Nine spin-polarized electrons in a three-dimensional parabolic dot

N = 9 spin-polarized electrons have H = Σ½(pᵢ² + rᵢ²) + ΣV(rᵢⱼ) on ℝ³, in oscillator units, with V = 1/r for each of 36 pair distances r. This is Hooke's atom with ω = 1 in atomic units. E is the ground-state energy.

Bounds are rounded outwards (lower ones down, upper ones up), and the constants in the tangent and Onsager bounds in the safe direction. Gaps come from the printed numbers.

Filling shells gives 1 × 1.5 + 3 × 2.5 + 5 × 3.5 = 26.5 for V = 0, of which 25 is internal. Keeping fractions x of the internal kinetic energy and y of the trap leaves 25√(xy).

Tangent: convexity in r² gives 1/r ≥ 3/(2 × 2.85) − r²/(2 × 2.85³). Over 36 pairs that uses 9 × 1/2.85³ ≤ 0.38879 of the trap, so E ≥ 1.5 + 25√0.61121 + 54/2.85, at least 39.99.

Pairs: give them 0.1 of the kinetic energy and 0.46 of the trap, as 0.2p²/9 + 0.46r²/18 + 1/r each. Its levels are certified to be at least 0.6048 in odd states. So E ≥ 1.5 + 25√(0.9 × 0.54) + 36 × 0.6048 ≥ 40.70. Giving them everything, as Hall and Post do, yields 38.36.

Onsager: centre a countercharge 9 on the centre of mass, ρ = 0, filling a ball of radius 2.8. Its potential is at least 13.5(1 − ρ²/23.52)/2.8, and its self-energy is 48.6/2.8. Spreading each electron in a ball of radius 2.8/∛9 costs at most 0.9∛9/2.8. As field energy is positive, ΣV + 0.40999 × ½Σρᵢ² ≥ 1 × (26.035 − 6.018) up to rounding, so E ≥ 1.5 + 25√0.59001 + 20.017, at least 40.72.

From above, average the C(6, 5) determinants of least quanta at internal frequency Ω. By relative quanta q, with 1/r in units of √(Ω/2π):
q | pairs | ⟨1/r⟩ | product
1 | 99/4 | 4/3 | 33.000
3 | 45/4 | 1 | 11.250
The sum is 44.250, so the energy is 1.5 + 12.5(Ω + 1/Ω) + 17.653√Ω, and Ω = 0.74 gives E ≤ 42.83.

Relative to the shift 42.83 − 26.5, the gaps are 17% for the tangent, 13% for pairs and 13% for Onsager, so 40.72 ≤ E ≤ 42.83.

For other N:
N | free | tangent point | tangent bound | radius | Onsager | Ω | upper
4 | 9 | 2.45 | 11.57 | 2.45 | 11.44 | 0.83 | 12.04
8 | 23 | 2.8 | 33.64 | 2.75 | 34.07 | 0.76 | 35.88
10 | 30 | 2.9 | 46.66 | 2.85 | 47.75 | 0.72 | 50.17
18 | 66 | 3.3 | 116.61 | 3.2 | 122.65 | 0.66 | 128.08